First stop band for sound in a laminate of four layers

Longitudinal waves cross an infinite laminate of period 1, obeying −(p u′)′ = λ w u with λ = (2πν)². Its layers have thicknesses d = 0.2, 0.4, 0.1 and 0.3, moduli p = 50, 20, 5 and 50, and densities w = 8, 8, 1.5 and 5. Bound the frequencies ν₁ and ν₂ at the edges of the first gap.

Bounds are rounded outwards (lower ones down, upper ones up). Percentages come from the printed numbers, and those after “at least” are rounded down.

The edges are the two lowest antiperiodic eigenvalues λⱼ = 1/xⱼ, and by Hadamard's theorem the period's transfer matrix has (2 + tr T)/4 = Π(1 − λxⱼ). A layer with r = d/p, m = wd and φ² = λrm multiplies (u, pu′) by [[cos φ, r sin φ/φ], [−λm sin φ/φ, cos φ]]. The running product T is a power series with exact rational coefficients, shown here cut short and rounded:

through layer | r | m | T₁₁ | T₁₂ | T₂₁ | T₂₂
1 | 0.004 | 1.6 | 1 − 0.0032λ + 1.7067×10⁻⁶λ² | 0.004 − 4.2667×10⁻⁶λ | −1.6λ + 0.0017067λ² | 1 − 0.0032λ + 1.7067×10⁻⁶λ²
2 | 0.02 | 3.2 | 1 − 0.0672λ + 0.00065024λ² | 0.024 − 0.0004096λ | −4.8λ + 0.09728λ² | 1 − 0.048λ + 0.00042496λ²
3 | 0.02 | 0.15 | 1 − 0.1647λ + 0.0027450λ² | 0.044 − 0.0014156λ | −4.95λ + 0.114635λ² | 1 − 0.0531λ + 0.00056058λ²
4 | 0.006 | 1.5 | 1 − 0.1989λ + 0.0042219λ² | 0.05 − 0.0019412λ | −6.45λ + 0.38621λ² | 1 − 0.1236λ + 0.0030253λ²

The full, unrounded product has
(2 + tr T)/4 ≈ 1 − 0.080625 λ + 0.001811800 λ² − 1.511801×10⁻⁵ λ³ + 6.551290×10⁻⁸ λ⁴ − 1.736759×10⁻¹⁰ λ⁵ + …

The xⱼ are the Green's operator's eigenvalues, all positive, and Newton's identities give its traces sₙ = Σ xⱼⁿ:
s₁ = Σr Σm/4 = 0.05×6.45/4 = 0.080625
s₂ ≈ 0.080625 s₁ − 0.001811800 × 2 ≈ 0.002876791
s₃ ≈ 0.080625 s₂ − 0.001811800 s₁ + 1.511801×10⁻⁵ × 3 ≈ 0.0001312189
s₄ ≈ 0.080625 s₃ − 0.001811800 s₂ + 1.511801×10⁻⁵ s₁ − 6.551290×10⁻⁸ × 4 ≈ 6.324192×10⁻⁶
s₅ ≈ 0.080625 s₄ − 0.001811800 s₃ + 1.511801×10⁻⁵ s₂ − 6.551290×10⁻⁸ s₁ + 1.736759×10⁻¹⁰ × 5 ≈ 3.112233×10⁻⁷

Since x₁ ≤ s₁, ν₁ ≥ 0.560 (Lyapunov, Krein). The ratio sₙ/sₙ₋₁ bounds x₁ from below, being a weighted mean of the xⱼ. Likewise the roots of (s₃ − xs₂)(s₅ − xs₄) = (s₄ − xs₃)² are Ritz values, and bound x₁ and x₂ from below. From these s₂ to s₅, x² − 0.0671511x + 0.000864608 ≈ 0, so x₁ ≥ 0.049783 and x₂ ≥ 0.0173. Each leaves less of s₅ for the other: x₁⁵ + x₂⁵ ≤ s₅, with x₂ ≤ x₁, gives x₁ ≤ 0.049910 and x₂ ≤ 0.0223. The exact traces confirm all four. Without rounding, in terms of ν = 1/(2π√x), and ending at other traces, against a true gap of about 0.43528 (uncertified, from the roots of 2 + tr T):

last trace | ν₁ | ν₂ | share of the gap proved
1 | ≥ 0.560 | ≥ 0.792 | none
2 | [0.687, 0.843] | ≥ 0.817 | none
3 | [0.706, 0.746] | ≥ 0.874 | 29.4%
4 | [0.7107, 0.7205] | [0.944, 1.710] | 51.3%
5 | [0.71241, 0.71331] | [1.06, 1.21] | 79.6%
6 | [0.712640, 0.712698] | [1.130, 1.157] | 95.9%
7 | [0.7126562, 0.7126599] | [1.1448, 1.1494] | 99.3%
8 | [0.7126572, 0.7126575] | [1.14741, 1.14817] | 99.9%
9 | [0.7126573, 0.7126574] | [1.14784, 1.14798] | 99.98%

Nine traces take 32 ms and forbid 0.7126574 < ν < 1.14784, a band 47% as wide as its central frequency. By their upper bounds, the two edges supply at least 61% and 23% of s₁, and 94% and 5.4% of s₃. The travel time is Σ√(rm) ≈ 0.0800 + 0.253 + 0.0548 + 0.0949, so Bragg's condition gives ν ≈ 1.04, inside the gap.